Consistent marginals for the spin-½ XYZ chain with a Dzyaloshinskii–Moriya term

Each site n ∈ ℤ has a spin Sₙ of length ½ (ħ = 1), and

H = Σₙ [SˣₙSˣₙ₊₁ + 0.25 (SʸₙSʸₙ₊₁ + SᶻₙSˣₙ₊₁ − SˣₙSᶻₙ₊₁) + 2 SᶻₙSᶻₙ₊₁].

Bound the ground-state energy per site, e, by requiring a cluster's density matrix to look translation invariant.

Gaps and percentages come from the printed, rounded numbers, unless stated otherwise.

On S₁S₂S₃, sharing each term equally among its copies gives

K = (1/2) (Sˣ₁Sˣ₂ + Sˣ₂Sˣ₃) + (1/8) (Sʸ₁Sʸ₂ + Sʸ₂Sʸ₃ + Sᶻ₁Sˣ₂ − Sˣ₁Sᶻ₂ + Sᶻ₂Sˣ₃ − Sˣ₂Sᶻ₃) + Sᶻ₁Sᶻ₂ + Sᶻ₂Sᶻ₃,

whose translates add up to H. The lowest of the 8 levels of K is −0.59223. The lowest is a root of 256λ³ + 16λ² − 82λ − 1. So e ≥ −0.59223 (bounds are verified and rounded outwards). Averaged over translations, the true state has the same reduced density matrix (marginal) on S₁S₂ and S₂S₃, and minimizing ⟨K⟩ under that condition raises the bound to −0.58574. To see what matters, each row below requires one more operator to have the same mean on all its copies in the cluster. Each was picked for its gain and simplicity, from up to 13 tried at that step.

operator | copies' means in the previous optimal density matrix | e ≥ | part of the full gain so far
SᶻₙSˣₙ₊₁ | −0.019, −0.033 | −0.59185 | 6%
SᶻₙSˣₙ₊₁ − SˣₙSᶻₙ₊₁ | −0.062, −0.036 | −0.58574 | 100%

The multipliers of these conditions add terms that cancel between translates. Rounded, they give the certificate

K′ = 0.5 Sˣ₁Sˣ₂ + 0.5 Sˣ₂Sˣ₃ + 0.125 Sʸ₁Sʸ₂ + 0.125 Sʸ₂Sʸ₃ + Sᶻ₁Sᶻ₂ + Sᶻ₂Sᶻ₃ − 0.3 (Sᶻ₁Sˣ₂ − Sˣ₁Sᶻ₂) + 0.55 (Sᶻ₂Sˣ₃ − Sˣ₂Sᶻ₃) + 0.9 Sᶻ₁Sˣ₂ − 0.9 Sᶻ₂Sˣ₃.

The lowest of the 8 levels of K′ is −0.58604. So e ≥ −0.58604. The last row's −0.58574 uses the multipliers before rounding, in a separate certificate.

On S₁…S₅, equal shares give −0.5762, and equal marginals on S₁…S₄ and S₂…S₅ give −0.5597.

operator | copies' means in the previous optimal density matrix | e ≥ | part of the full gain so far | lost if only this row is dropped (from unrounded values)
SʸₙSʸₙ₊₁ | −0.135, −0.072, −0.072, −0.135 | −0.5681 | 49% | 6%
SᶻₙSᶻₙ₊₁ | −0.222, −0.212, −0.212, −0.222 | −0.5662 | 61% | 22%
SᶻₙSˣₙ₊₁ | −0.010, −0.011, −0.020, −0.052 | −0.5642 | 73% | 34%
SᶻₙSˣₙ₊₁ − SˣₙSᶻₙ₊₁ | −0.062, −0.035, −0.025, −0.014 | −0.5600 | 98% | 26%

Rounded, the multipliers of these conditions give

K″ = 0.25 Sˣ₁Sˣ₂ + 0.25 Sˣ₂Sˣ₃ + 0.25 Sˣ₃Sˣ₄ + 0.25 Sˣ₄Sˣ₅ + 0.125 Sʸ₂Sʸ₃ + 0.125 Sʸ₃Sʸ₄ + 0.28 Sᶻ₁Sᶻ₂ + 0.72 Sᶻ₂Sᶻ₃ + 0.72 Sᶻ₃Sᶻ₄ + 0.28 Sᶻ₄Sᶻ₅ − 0.18 (Sᶻ₁Sˣ₂ − Sˣ₁Sᶻ₂) + 0.54 (Sᶻ₂Sˣ₃ − Sˣ₂Sᶻ₃) − 0.5 (Sᶻ₃Sˣ₄ − Sˣ₃Sᶻ₄) + 0.39 (Sᶻ₄Sˣ₅ − Sˣ₄Sᶻ₅) + 0.57 Sᶻ₁Sˣ₂ − 1.05 Sᶻ₂Sˣ₃ + 1.05 Sᶻ₃Sˣ₄ − 0.57 Sᶻ₄Sˣ₅.

The lowest of the 32 levels of K″ is −0.5608. So e ≥ −0.5608. The last row's −0.5600 uses the multipliers before rounding, and the full −0.5597 uses all the conditions, in separate certificates.

Matrix-product states of bond dimension χ give e ≤ −0.5473 (χ = 2) and −0.5484 (χ = 4 to 32). The best product state found has −0.5000, so the correlation energy is about 0.0484. The table's three lower bounds impose no condition, equal means for the terms of H, and equal marginals. The gap from the third to −0.5484 is given relative to the correlation energy.

cluster | states | no condition | terms of H | marginals | gap | time
S₁S₂ | 4 | −0.823 | −0.823 | −0.823 | 567% | 0.4 s
S₁S₂S₃ | 8 | −0.59223 | −0.59223 | −0.58574 | 77% | 0.02 s
S₁…S₄ | 16 | −0.620 | −0.590 | −0.58574 | 77% | 0.02 s
S₁…S₅ | 32 | −0.5762 | −0.565 | −0.5597 | 23% | 0.03 s
S₁…S₆ | 64 | −0.5852 | −0.564 | −0.5597 | 23% | 0.1 s
S₁…S₇ | 128 | −0.569 | −0.5569 | −0.5527 | 8.9% | 2 s

Hence −0.5527 ≤ e ≤ −0.5484. The lower bound comes from the marginals on S₁…S₇, by a separate certificate that is not printed. On S₁…S₇, operators outside H close 49% of the gap left at −0.5569.

uncertified mean (a selection) | optimum on 3 spins | on 7 | trial state
SˣₙSˣₙ₊₁ | −0.125 | −0.089 | −0.078
SʸₙSʸₙ₊₁ | −0.113 | −0.083 | −0.073
SᶻₙSᶻₙ₊₁ | −0.216 | −0.221 | −0.226
SᶻₙSˣₙ₊₁ − SˣₙSᶻₙ₊₁ | 0.000 | 0.000 | 0.000

The optimum has entropy 1.00 bits on S₁S₂S₃ but 1.17 on S₁S₂, a drop that no translation-invariant state can have. On S₁…S₇ the drop is 0.22 bits.

With coefficient g on O = SᶻₙSˣₙ₊₁ − SˣₙSᶻₙ₊₁, equal marginals within S₁…S₆ and freshly optimized trial states with χ ≤ 16 give:

g | e ≥ | e ≤ | product state | gap | ⟨O⟩ at the optimum | in the trial state
0.125 | −0.560 | −0.548 | −0.500 | 25% | 0.000 | 0.000
0.25 | −0.5597 | −0.5484 | −0.5000 | 23% | 0.000 | 0.000
0.375 | −0.560 | −0.548 | −0.500 | 25% | 0.000 | 0.000
0.5 | −0.564 | −0.551 | −0.500 | 25% | −0.083 | −0.054
0.75 | −0.595 | −0.573 | −0.500 | 30% | −0.153 | −0.118